Closed-form bounds for a C₂₀H₁₄ hydrocarbon with four hexagons in the Hubbard model

The molecule is C₂₀H₁₄, with the SMILES C=CC=C1C2=CC=CC=C2C2=CC=CC3=C2C1=CC=C3. Its 20 carbons, numbered in that order, have one π orbital each, and the 23 bonds are 1–2–…–20, 4–17, 5–10, 11–16 and 15–20. The Hamiltonian is H = −t Σ hᵢⱼ + U Σ nᵢ↑nᵢ↓, where hᵢⱼ = Σσ (c†ᵢσ cⱼσ + h.c.) hops along a bond. Here t = 1 and U = 6, so energies are in units of t.

We bracket E₀, the lowest energy of this finite lattice model with 20 π electrons, from the bond graph and its spectrum. Working figures are rounded, while bounds come from interval arithmetic.

Bounds are rounded outwards (lower ones down, upper ones up), and working figures to the nearest. Gaps and percentages come from the printed bounds.

The graph is bipartite, with the 10 atoms 1, 3, 5, 7, 9, 11, 13, 15, 17 and 19 on one sublattice and 10 on the other, so by Lieb's theorem the ground state has spin 0. Its adjacency matrix A has no zero eigenvalues, and the eigenvalues are ±x, where y = x² solves y¹⁰ − 23y⁹ + 220y⁸ − … + 36 = 0. So x = 2.55923, 2.08834, 1.88296, 1.58180, 1.41421, 1.17811, 1 (twice), 0.75012 and 0.30159. Dropping the repulsion gives E₀ ≥ −2Σx ≥ −27.513.

At half filling the repulsion equals 3Σ(nᵢ − 1)². Give each atom all of its repulsion and half of each hop. Its d neighbours act as one orbital with hopping √d/2, so that star's lowest energy is 1.5 − √(2.25 + d). With one of degree 1, 12 of degree 2 and seven of degree 3, E₀ ≥ −0.3028 − 12×0.5616 − 7×0.7913 = −12.5811.

Langer and Mattis's bound splits H − 30 by spin, into two copies of Tσ + 1.5Σsᵢ(nᵢσ − ½), where Tσ is one spin's hopping and sᵢ = 2nᵢ,−σ − 1 = ±1 is conserved. With s the diagonal matrix of those signs, each is at least −½tr√(A² + 2.25 − 1.5(As + sA)). Changing sign on one sublattice reverses only the last term, so by concavity it can be dropped:
E₀ ≥ 30 − tr√(A² + 2.25) ≈ 30 − 2(2.9664 + 2.5712 + 2.4074 + 2.1799 + 2.0616 + 1.9073 + 2×1.8028 + 1.6771 + 1.5300) = −11.8130, and the certified bound is E₀ ≥ −11.814.

Counting closed walks avoids the eigenvalues. From tr A² = 46, Jensen's inequality gives E₀ ≥ 30 − 20√(23/10 + 2.25) ≥ −12.662. The graph has 23 bonds, 33 two-bond paths, 50 three-bond paths, seven three-armed stars and four 6-cycles, so tr A⁴ = 2×23 + 4×33 = 178 and tr A⁶ = 2×23 + 12×33 + 6×50 + 12×7 + 12×4 = 874. The Gauss rule with these moments of y = x² has nodes at the roots of 361y² − 2323y + 2130, 1.1075 and 5.3274, with weights 14.3483 and 5.6517. It can only overestimate √(y + 2.25), whose fourth derivative is negative, so E₀ ≥ −11.849, which recovers 96% of the 0.848 that Jensen lost.

For upper bounds, let the two spins fill the negative levels of −A with opposite staggered potentials ±Δ. At Δ = 2.6, with ω = √(x² + Δ²), each eigenvalue ±x contributes −x²/ω to the hopping energy and Δ/ω to the total staggered moment.

x | eigenvalues | ω | x²/ω | Δ/ω
2.55923 | 2 | 3.6482 | 1.7953 | 0.7127
2.08834 | 2 | 3.3348 | 1.3078 | 0.7797
1.88296 | 2 | 3.2102 | 1.1045 | 0.8099
1.58180 | 2 | 3.0434 | 0.8221 | 0.8543
1.41421 | 2 | 2.9597 | 0.6757 | 0.8785
1.17811 | 2 | 2.8545 | 0.4862 | 0.9108
1.00000 | 4 | 2.7857 | 0.3590 | 0.9333
0.75012 | 2 | 2.7060 | 0.2079 | 0.9608
0.30159 | 2 | 2.6174 | 0.0348 | 0.9934

The hopping energy is −14.3046, and the moment per atom is m = 0.87667. Each atom's double occupancy is (1 − mᵢ²)/4, and uneven moments only lower the total, so this spin-density wave's repulsion is at most 30(1 − m²) ≈ 6.9435, and E₀ ≤ −7.361. A self-consistent unrestricted determinant reaches −7.380, with |n↑ − n↓| = 0.94 (1), 0.89 (2, 3, 6, 7, 8, 9, 12, 13, 14, 18, 19, 20), 0.85 (4, 16) and 0.84 (5, 10, 11, 15, 17) on the atoms in brackets.

A product of singlets puts the six-electron ground state on the hexagons {5, 6, 7, 8, 9, 10} and {11, 12, 13, 14, 15, 16} (at most −2.6485 each) and the two-electron one on 1–2, 3–4, 17–18 and 19–20 (3 − √13 = −0.6056 each). The other seven bonds average to zero, so E₀ ≤ −7.719.

With the product of singlets, −11.814 ≤ E₀ ≤ −7.719, a gap of 53% of that state's binding energy from separate atoms. Redoing the closed-form constructions at other U, with Δ retuned (to 0, the free determinant, for U ≤ 1), gives:

U | E₀ ≥ | ≤ spin-density wave | ≤ product of singlets | gap to the best of these
0.5 | −25.171 | −25.012 | −21.612 | 0.64%
1 | −23.121 | −22.512 | −19.448 | 2.7%
2 | −19.727 | −17.514 | −15.763 | 13%
4 | −14.934 | −10.563 | −10.651 | 40%
8 | −9.676 | −5.616 | −5.984 | 62%
16 | −5.447 | −2.857 | −3.105 | 75%